Two-electron density-matrix bounds for triplet BS⁺, (8e, 8o)

The bond length is set to 1.71 Å. H is the Coulomb Hamiltonian of 8 electrons in the 8 natural orbitals of a ³B₂ CASSCF/cc-pVDZ solution, with 6 inner orbitals (4 a₁, 1 b₁, 1 b₂) kept full. This finite model is defined by its integrals in double precision, and its lower bounds say nothing about the continuum.

Orbitals (C2v labels; main atomic weights):
1 (a₁): σ; S 3s 74%, B 2p 12%
2 (a₁): σ; S 3p 60%, B 2s 21%
3 (b₁): π; S 3p 78%, B 2p 21%
4 (a₁): σ on B; B 2s 50%, B 2p 44%
5 (b₂): π; S 3p 82%, B 2p 16%
6 (b₁): π*; B 2p 67%, S 3p 21%, non-valence 12%
7 (a₁): σ*; S 3p 30%, B 2p 26%, non-valence 21%
8 (b₂): π*; B 2p 58%, S 3p 15%, non-valence 27%

The determinant Φ with occupations |22211000⟩ and unpaired spins up lies at −421.8030 hartree. E is H's lowest triplet eigenvalue, in millihartree (mEh) from there, and −E will be called the correlation energy. How closely does each positivity condition bound E, and what does it forbid?

Energy bounds are rounded outwards (lower ones down, upper ones up). The gaps and percentages that follow come from the printed numbers, and are rounded down where marked ≥.

⟨H⟩ is linear in the one- and two-electron density matrices (the moments), so its minimum under conditions that every state obeys is a lower bound, here certified in interval arithmetic. The minimizing moments are called the optimum. With annihilators a, occupations n = a†a and their total N, ⟨B†B⟩ ≥ 0 for any linear combination B of monomials aa (D), a†a† (Q) or a†a (G). For aaa (T1) or a†aa (T2), the three-electron terms cancel in ⟨B†B + BB†⟩ ≥ 0. With S_z = S = 1, the sum rules are ⟨X(N↑ − 5)⟩ = ⟨X(N↓ − 3)⟩ = ⟨XS₊⟩ = 0 for X = 1 or a†a. They fix 10 ↑↑, 15 ↑↓ and 3 ↓↓ electron pairs, and 3, 15 and 10 hole pairs. The 876 distinct moments fill blocks of these sizes.
operators | A₁ | A₂ | B₁ | B₂
D, Q, ΔS_z = 0 | 24 | 8 | 16 | 16
D, Q, ΔS_z = ±1 | 8 | 4 | 8 | 8
G, ΔS_z = 0 | 48 | 16 | 32 | 32
G, ΔS_z = ±1 | 24 | 8 | 16 | 16
T1, ΔS_z = ±1/2 | 64 | 48 | 56 | 56
T1, ΔS_z = ±3/2 | 12 | 16 | 14 | 14
T2, ΔS_z = ±1/2 | 224 | 144 | 184 | 184
T2, ΔS_z = ±3/2 | 64 | 48 | 56 | 56

H couples Φ by V = 95 mEh to a function with occupations |22011200⟩ that lies Δ = 722 above it, so those two alone reach about Δ/2 − √(V² + Δ²/4) = −12. Full CI (592 ³B₂ functions) gives a state Ψ with the leading weights |22211000⟩ 0.940, |22011200⟩ 0.0099, |21111110⟩ 0.0074, |22110101⟩ 0.0065, |22111100⟩ 0.0045, |11212001⟩ 0.0043 and occupations 1.990, 1.957, 1.953, 1.001, 0.993, 0.053, 0.027, 0.027. Another triplet lies only about 4.1 mEh higher, so an optimum may resemble a mixture of states more than Ψ. Ψ proves E ≤ −70.620 and is numerically exact, so a lower bound's gap to that is its own slack. Among cheaper upper bounds, CISD (91 functions) gives −66.7, CISDT (288 functions) gives −68.75 and CISDTQ (502 functions) gives −70.539, with excitations counted by orbital occupations.

In the ladder, Pauli caps each spin orbital at one electron. An eigenvalue is the least value of a condition's mean square over B with coefficients of norm 1, and the last column has those below −10⁻⁵ of the next two conditions, at each optimum.
conditions | E ≥ | gap | gap over −E | seconds | eigenvalues
D | −3973 | 3902.38 | 5526% | 0.5 | Q −2.9, G −12
D+Pauli | −2459 | 2388.38 | 3382% | 0.4 | Q −1.0, G −5.0
DQ | −587 | 516.38 | 731% | 0.5 | G −1.5, T1 −0.40
DG | −102.0 | 31.38 | 44% | 0.7 | Q −0.044, T1 −0.042
DQG | −88.10 | 17.48 | 25% | 0.7 | T1 −0.014, T2 −0.018
DQG+T1 | −78.75 | 8.13 | 12% | 1.7 | T2 −0.0049
DQG+T2 | −71.195 | 0.575 | 0.81% | 9.9 | T1 −0.00048
DQG+T1+T2 | −71.187 | 0.567 | 0.80% | 11 | –

D alone lets orbital 2 [σ] hold 3.85 electrons, and Pauli closes 39% of the D gap.

The D+Pauli optimum violates Q, for example on orbitals 1 [σ] and 4 [σ on B]. For B = a†₁↑a†₄↑, B†B = (1−n₁↑)(1−n₄↑) = 1 − n₁↑ − n₄↑ + n₁↑n₄↑ has the rounded mean 0.000 in Ψ, but −0.761 in that optimum. In all, Q closes 78% of the D+Pauli gap. Imposing this inequality alone gives E ≥ −2432, or 1.4% of the gain from Q. All of Q on these 2 orbitals gives E ≥ −2425, or 1.8% of that gain.

The DQ optimum violates G, for example on orbitals 1, 2 [σ]. For B = a†₁↓a₂↓, B†B = (1−n₁↓)n₂↓ = n₂↓ − n₁↓n₂↓ has the mean 0.006 in Ψ, but −0.341 in that optimum. In all, G closes 97% of the DQ gap. Imposing this inequality alone gives E ≥ −579, or 1.6% of the gain from G. All of G on these 2 orbitals gives E ≥ −573, or 2.8% of that gain.

The DG optimum violates Q, for example on orbitals 3, 5 [π]. For B = a†₃↑a†₅↑, B†B = (1−n₃↑)(1−n₅↑) = 1 − n₃↑ − n₅↑ + n₃↑n₅↑ has the mean 0.003 in Ψ, but −0.005 in that optimum. In all, Q closes 44% of the DG gap. Imposing this inequality alone gains next to nothing. All of Q on these 2 orbitals gains next to nothing.

The DQG optimum violates T1, for example on orbitals 3 [π] and 6 [π*]. For B = a₆↑a₃↓a₃↑ (braces are anticommutators), {B†, B} = n₃↑n₃↓n₆↑ + (1−n₃↑)(1−n₃↓)(1−n₆↑) = 1 − n₃↑ − n₃↓ − n₆↑ + n₃↑n₃↓ + n₃↑n₆↑ + n₃↓n₆↑ has the mean 0.004 in Ψ, but −0.005 in that optimum. In all, T1 closes 53% of the DQG gap. Imposing this inequality alone gives E ≥ −88.05, or 0.5% of the gain from T1. All of T1 on these 2 orbitals gives E ≥ −88.04, or 0.6% of that gain.

The DQG optimum violates T2, for example on orbitals 3, 5 [π] and 6, 8 [π*]. Take B₁ = a†₅↑a₃↓a₃↑ and B₂ = a†₈↑a₆↑a₃↓.
rounded mean of | Ψ | DQG
{B₁†, B₁} = n₃↑n₃↓(1−n₅↑) + (1−n₃↑)(1−n₃↓)n₅↑ = n₅↑ + n₃↑n₃↓ − n₃↑n₅↑ − n₃↓n₅↑ | 0.017 | 0.020
{B₂†, B₂} = n₃↓n₆↑(1−n₈↑) + (1−n₃↓)(1−n₆↑)n₈↑ | 0.014 | 0.006
{B₁†, B₂} = −[n₃↓ + (1−n₃↓)]a†₃↑a†₈↑a₆↑a₅↑ = −a†₃↑a†₈↑a₆↑a₅↑ | −0.012 | −0.018
In the last column the cross term's size exceeds the Cauchy–Schwarz limit √(0.020×0.006) = 0.011. For B = B₁ + B₂, ⟨B†B + BB†⟩ = 0.020 + 0.006 − 2×0.018 = −0.010, against 0.007 in Ψ. In all, T2 closes 97% of the DQG gap. Imposing this 2×2 block alone gives E ≥ −88.01, or 0.5% of the gain from T2. All of T2 on these 4 orbitals gives E ≥ −86.65, or 8.6% of that gain.

The DQG+T1 optimum violates T2, for example on orbitals 1, 2 [σ] and 7 [σ*]. Take B₁ = a†₇↓a₂↑a₁↑ and B₂ = a†₁↓a₂↑a₁↑.
rounded mean of | Ψ | DQG+T1
{B₁†, B₁} = n₁↑n₂↑(1−n₇↓) + (1−n₁↑)(1−n₂↑)n₇↓ = n₇↓ + n₁↑n₂↑ − n₁↑n₇↓ − n₂↑n₇↓ | 0.97033 | 0.96707
{B₂†, B₂} = n₁↑(1−n₁↓)n₂↑ + (1−n₁↑)n₁↓(1−n₂↑) | 0.00271 | 0.00004
{B₁†, B₂} = −[n₁↑n₂↑ − (1−n₁↑)(1−n₂↑)]a†₁↓a₇↓ = (1 − n₁↑ − n₂↑)a†₁↓a₇↓ | 0.01386 | 0.01893
In the last column the cross term's size exceeds the Cauchy–Schwarz limit √(0.96707×0.00004) = 0.00622. For B = B₁ − 32B₂, ⟨B†B + BB†⟩ = 0.96707 + 1024×0.00004 − 64×0.01893 = −0.20349, against 2.85833 in Ψ. In all, T2 closes 93% of the DQG+T1 gap. Imposing this 2×2 block alone gains next to nothing. All of T2 on these 3 orbitals gives E ≥ −78.69, or 0.8% of the gain from T2.

The optima's moments, here and above, are uncertified. In this selection, n with no arrow counts both spins, and S is an orbital's spin.
rounded mean of | Ψ | DQG+T1+T2 | DQG+T1 | DQG | DQ
n₁ | 1.990 | 1.989 | 1.986 | 1.980 | 1.638
n₂ | 1.957 | 1.955 | 1.946 | 1.944 | 1.334
n₃ | 1.953 | 1.929 | 1.679 | 1.632 | 1.241
n₄ | 1.001 | 1.001 | 1.003 | 1.002 | 0.987
n₅ | 0.993 | 1.016 | 1.259 | 1.299 | 1.276
n₆ | 0.053 | 0.054 | 0.057 | 0.064 | 0.679
n₇ | 0.027 | 0.028 | 0.032 | 0.036 | 0.311
n₈ | 0.027 | 0.028 | 0.038 | 0.044 | 0.533
a†₆↑a†₆↓a₃↓a₃↑ | −0.100 | −0.098 | −0.081 | −0.081 | −0.226
a†₇↑a†₇↓a₂↓a₂↑ | −0.058 | −0.058 | −0.064 | −0.059 | −0.182
a†₈↑a†₈↓a₂↓a₂↑ | −0.058 | −0.058 | −0.065 | −0.074 | −0.193
S₄·S₅ | 0.239 | 0.233 | 0.166 | 0.147 | 0.064
S₃·S₆ | −0.012 | −0.011 | −0.008 | −0.005 | 0.196

So −71.187 ≤ E ≤ −70.620. CISD provably holds at least 66.7/88.10 ≥ 75.7% of the correlation energy by DQG, and 66.7/71.187 ≥ 93.6% by DQG+T1+T2.